TM gap above band 4 of a square photonic crystal of square rods, with plane group p4gm

Light in the plane of an infinite crystal obeys −∇²E = (2πν)² εE, for the field perpendicular to the plane, where ν is 1 over the vacuum wavelength. The cell is spanned by perpendicular vectors of length 1. With centres in fractional coordinates, ε = 16 in squares of side 0.24 (parallel to the axes) centred at (0.2, 0.7), (0.3, 0.2), (0.7, 0.8) and (0.8, 0.3); and ε = 1 elsewhere. Bound max ν₄(k) and min ν₅(k) over the Brillouin zone.

Bounds, including that on |k|, are rounded outwards (lower ones down, upper ones up). So are the percentages that bound gap/midgap, which come from the printed bounds on ν.

Wave vectors are listed in the reciprocal basis, so exp(2πi G·r) is periodic for integers G = (h, j), and |G|² = h² + j². The squares fill f = 4×0.24² ≈ 0.2304 of the cell. So ε has mean 4.456 and Fourier coefficients 15 × f F S, where F is the product of sin x/x at x = π × side × each Cartesian component of G, and S is the mean of exp(−2πi G·r) over the centres. These are the first few, with each entry calculated from unrounded values:

G | G² | F | S | coefficient
(1, 0) | 1 | 0.908 | 0 | 0
(1, 1) | 2 | 0.824 | −0.095 | −0.272
(2, 0) | 4 | 0.662 | −0.809 | −1.850
(2, 1) | 5 | 0.601 | 0.559 | 1.161
(2, 2) | 8 | 0.438 | 0.655 | 0.991
(3, 0) | 9 | 0.341 | 0 | 0
(3, 1) | 10 | 0.309 | 0.25 | 0.267

Write [g] for a function's matrix in the kept plane waves. Ritz's method, with [ε], gives upper bounds. By Cauchy–Schwarz, multiplication by a positive g is at least the operator that is [1/g]⁻¹ on those waves and 0 on the rest. Apply that to g = c − ε, with a constant c > 16. The omitted waves then decouple and see ε = c. So replacing [ε] by c − [1/g]⁻¹ gives lower bounds, so long as each omitted wave has |k + G|² ≥ cν².

Symmetry and time reversal leave 1/8 of the zone, a triangle with corners Γ = (0, 0), X = (1/2, 0) and M = (1/2, 1/2). There |k| ≤ 0.7072, so c = (least omitted |G| − 0.7072)²/0.71², rounded down, serves up to ν = 0.71. Where a coarse search puts the edges:

waves | next G² | c | ν₄ at (1/8, 0) | ν₅ at Γ | time
13 | 5 | 4.63 | ≤ 0.422, no lower bound | ≤ 0.695, no lower bound | 4 ms
45 | 16 | 21.5 | [0.379, 0.405] | [0.536, 0.611] | 12 ms
137 | 45 | 71.4 | [0.4001, 0.4036] | [0.5922, 0.6015] | 36 ms
349 | 113 | 195 | [0.40261, 0.40332] | [0.5982, 0.6002] | 0.3 s

With 349 waves, the symmetry points and corners have:

k | vacuum ν² | ν₄ | ν₅
Γ | 0, 1 (×4) | [0.402, 0.403] | [0.598, 0.601]
X | 1/4 (×2), 5/4 (×4) | [0.385, 0.386] | [0.626, 0.629]
M | 1/2 (×4), 5/2 (×8) | [0.310, 0.312] | [0.664, 0.667]

The quadratic form is convex in k. So on a triangle, the top Ritz value in the centre's four lowest states is greatest at a corner, and bounds ν₄ from above. Five triangles give ν₄ ≤ 0.4075:

corners | its ν there
Γ, (1/4, 0), (1/8, 1/8) | 0.4075, 0.4062, 0.4052
(1/8, 1/8), (1/4, 0), (1/4, 1/4) | 0.4050, 0.4064, 0.3983
(1/4, 0), X, (1/4, 1/4) | 0.4062, 0.3969, 0.3998
(1/4, 1/4), X, (1/2, 1/4) | 0.3954, 0.4046, 0.3675
(1/4, 1/4), (1/2, 1/4), M | 0.4037, 0.3659, 0.3209

For ν₅, take the lower-bound form, replace it by its tangent in k at the centre, and add a large penalty, of rank four, on its own four lowest states there. The least eigenvalue is then at most ν₅², and concave in k, so it's least at a corner. Five triangles give ν₅ ≥ 0.5945:

corners | its ν there
Γ, (1/8, 0), (1/8, 1/8) | 0.5945, 0.5999, 0.6038
(1/8, 0), (1/4, 0), (1/8, 1/8) | 0.5999, 0.6033, 0.6037
(1/8, 1/8), (1/4, 0), (1/4, 1/4) | 0.6049, 0.5972, 0.6215
(1/4, 0), X, (1/4, 1/4) | 0.6005, 0.6157, 0.6148
(1/4, 1/4), X, M | 0.6213, 0.5984, 0.6477

Now bisect the worst cell repeatedly, each half keeping its parent's bound if that is better.

triangles | max ν₄ ≤ | min ν₅ ≥ | gap/midgap ≥ | time
1 + 1 | 0.4471 | 0.5463 | 19.9% | 93 ms
5 + 5 | 0.4075 | 0.5945 | 37.3% | 0.6 s
20 + 20 | 0.4045 | 0.5982 | 38.6% | 2.2 s
80 + 20 | 0.4035 | 0.5982 | 38.8% | 3.8 s

So 0.4035 < ν < 0.5982 has no TM mode. Conversely ν₄ ≥ 0.40261 at (1/8, 0) and ν₅ ≤ 0.6002 at Γ, which encloses both edges and limits the ratio to 39.5%. Before rounding, the cutoff's uncertainty in those two levels makes up 96% of the enclosures' combined width. Those two Ritz states hold 96% and 79% of their electric energy where ε = 16.

TE modes fill this gap: band 2 runs from below 0.399 at X to above 0.652 at Γ.

With 145 waves and other sizes:

side | max ν₄ | min ν₅
0.21 | [0.425, 0.434] | [0.664, 0.681]
0.23 | [0.406, 0.413] | [0.611, 0.627]
0.25 | [0.390, 0.396] | [0.564, 0.579]
0.27 | [0.377, 0.382] | [0.522, 0.536]

Raising ε anywhere lowers every frequency, so 0.434 < ν < 0.522 stays free of TM modes even if each side errs independently by up to 0.03.